Josephson array at offset charge 1/2 on the four-dimensional hypercubic lattice: moment bootstrap

On the infinite four-dimensional hypercubic lattice, each site has a phase θ and an integer charge n = −i∂/∂θ. A site has 8 neighbours. With ν = n − 1/2 and θ_ij = θ_i − θ_j,
H = ½ Σ ν_i² − 0.02 Σ_⟨ij⟩ cos θ_ij.
Bound the ground-state energy per site, e.

Bounds and proved ranges are rounded outwards (lower ends down, upper ends up). Gaps come from the rounded bounds.

A first lower bound is an uncertainty relation. Let C + iS = 0.02 Σ_j exp i(θ − θ_j) around a site, so that C² + S² ≤ 0.0256. For A = ν − i(0.9)S, A†A ≥ 0 reads ν² ≥ 0.9C − 0.81S². A site's energy is at least ½ν² − ½C ≥ 0.405C² − 0.05C − 0.010368, so e ≥ −0.012. Using instead ν² ≥ 1/4 and C ≤ 0.16 gives 0.045.

Trial states give the upper bounds 0.1034 from a mean-field product with ⟨n⟩ = 0.50 and |⟨exp iθ⟩| = 0.54; 0.1032 from a product of clusters of 4 sites.

The bootstrap works with the moments of a large periodic lattice's ground state, which stays a ground state when averaged over the space group, complex conjugation, the global phase and (θ, ν) → (−θ, −ν). Let 1 be a neighbour of site 0, with a prime for another such neighbour, and average over the choices. Products are Weyl-ordered. Then
e = ½⟨ν²⟩ − 0.08⟨cos(θ₀ − θ₁)⟩.
Minimizing this under constraints that the ground state obeys gives a lower bound. For any operators O, the matrix ⟨O†O′⟩ is positive (positivity), and ⟨[H, O]⟩ = 0 (stationarity). As no O can lower the energy, the matrix G(O, O′) = ½⟨O†[H, O′] + O′†[H, O]⟩ is positive too (stability). For example,
⟨[H, ν₀ exp i(θ₀ − θ₁)]⟩ = −0.01 − 0.07⟨cos(θ₁ − θ₁′)⟩ − ⟨ν₀ν₁ cos(θ₀ − θ₁)⟩ + ⟨ν₀² cos(θ₀ − θ₁)⟩ + 0.01⟨cos(2θ₀ − 2θ₁)⟩ + 0.07⟨cos(2θ₀ − θ₁ − θ₁′)⟩ = 0
G(ν, ν) = 0.08⟨cos(θ₀ − θ₁)⟩
G(exp(iθ), exp(iθ)) = 1/2
G(ν exp(iθ), ν exp(iθ)) = 1/8 + (3/2)⟨ν²⟩ + 0.08⟨cos(θ₀ − θ₁)⟩
G(exp(iθ), ν exp(iθ)) = 1/4 + ⟨ν²⟩

The first rung is positivity for the operators 1, ν₀, and ν_j and exp ±iθ_0j for the 8 neighbours j of site 0. Later rungs add stationarity and stability, which grow with the moments in use, and these groups of operators (not counting any that the first rung has):
phases (9 operators): exp iθ within one step
far (144 operators): ν and exp iθ_ij on bonds with an end within one step
two-step (120 operators): exp iθ_ik for two-step paths ijk that contain site 0
doubles (184 operators): exp 2iθ_ij on bonds at site 0, and exp ±i(θ_ji + θ_jk) for paths ijk that contain site 0
kicks (50 operators): exp iθ_i times 1, ν_i, ν_j or exp iθ_ij on the same bonds
currents (32 operators): ν_i exp ±iθ_ij there
integers: ⟨O†N(N − 1)O′⟩ is positive for phase factors O, as N = n₀ or n₀ + n_j is a whole number
Each dual certificate is checked in interval arithmetic. Its residual is controlled by a priori bounds from ⟨ν²⟩ ≤ 0.42, which holds because e is at most the energy of n = 0.

Each row keeps the earlier constraints. Where there was a choice, the first column shows the gap that each candidate would leave, and the best was taken. Gaps to 0.1032 are relative to the best trial state's gain over the state n = 0, which is 1/8 − 0.1032 = 0.0218.
gap if added | added | moments | largest matrix | e ≥ | gap | seconds (other candidates excluded)
– | first rung | 10 | 26 | −0.0070 | 506% | 0.01
phases 506%, far 504%, two-step 483%, doubles 491%, kicks 478%, currents 478%, integers 121%, stationarity 506%, stability 506% | integers | 46 | 26 | 0.0769 | 121% | 0.04
phases 121%, far 116%, two-step 99%, doubles 93%, kicks 40%, currents 49%, stationarity 121%, stability 121% | kicks | 57 | 50 | 0.0945 | 40% | 0.09
phases 40%, far 40%, two-step 39%, doubles 40%, currents 36%, stationarity 40%, stability 40% | currents | 59 | 58 | 0.0954 | 36% | 0.1
phases 36%, far 32%, two-step 21%, doubles 34%, stationarity 35%, stability 36% | two-step | 232 | 178 | 0.0986 | 21% | 1
phases 21%, far 21%, doubles 21%, stationarity 21%, stability 21% | far | 314 | 322 | 0.0986 | 21% | 7
phases 21%, doubles 21%, stationarity 20%, stability 21% | stationarity | 314 | 322 | 0.0988 | 20% | 6
phases 20%, doubles 20%, stability 20% | doubles | 546 | 506 | 0.0989 | 20% | 43
phases 20%, stability 20% | stability | 731 | 506 | 0.0989 | 20% | 58
– | phases | 731 | 506 | 0.0989 | 20% | 59
The last rung has 38 stationarity equations. Its gap is 478% without integers, 30% without currents, 24% without two-step, 21% without far and still 20% without any one of stationarity, doubles, stability, kicks or phases.

Some optimal moments of the first and last rungs follow. They are uncertified, and quantities at an optimum use their unrounded values. Extremizing a moment on the last rung, with the energy held below the best trial state's, proves a range for it. A dash marks a first-rung moment that isn't in e, or a range that wasn't calculated.
moment | first rung | last rung | proved range
⟨ν²⟩ | 0.013 | 0.253 | 0.250 to 0.266
⟨cos(θ₀ − θ₁)⟩ | 0.170 | 0.346 | 0.278 to 0.372
⟨ν₀ν₁⟩ | – | −0.02 | −0.11 to 0.07
⟨cos(2θ₀ − 2θ₁)⟩ | – | −0.009 | –
At the last optimum, G(exp(iθ), ν exp(iθ))² ≤ G(exp(iθ), exp(iθ)) G(ν exp(iθ), ν exp(iθ)) reads 0.503² ≤ 0.500 × 0.533. In all, 0.0989 ≤ e ≤ 0.1032.

With integers, kicks, currents, two-step and far added, at other Josephson couplings:
factor | e ≥ | trial state's e | ⟨ν²⟩
1/4 | 0.1187 | 0.1199 | 0.2499 to 0.2539
1/2 | 0.1122 | 0.1145 | 0.2499 to 0.2593
2 | 0.0687 | 0.0778 | 0.249 to 0.314
4 | −0.002 | 0.017 | 0.25 to 0.41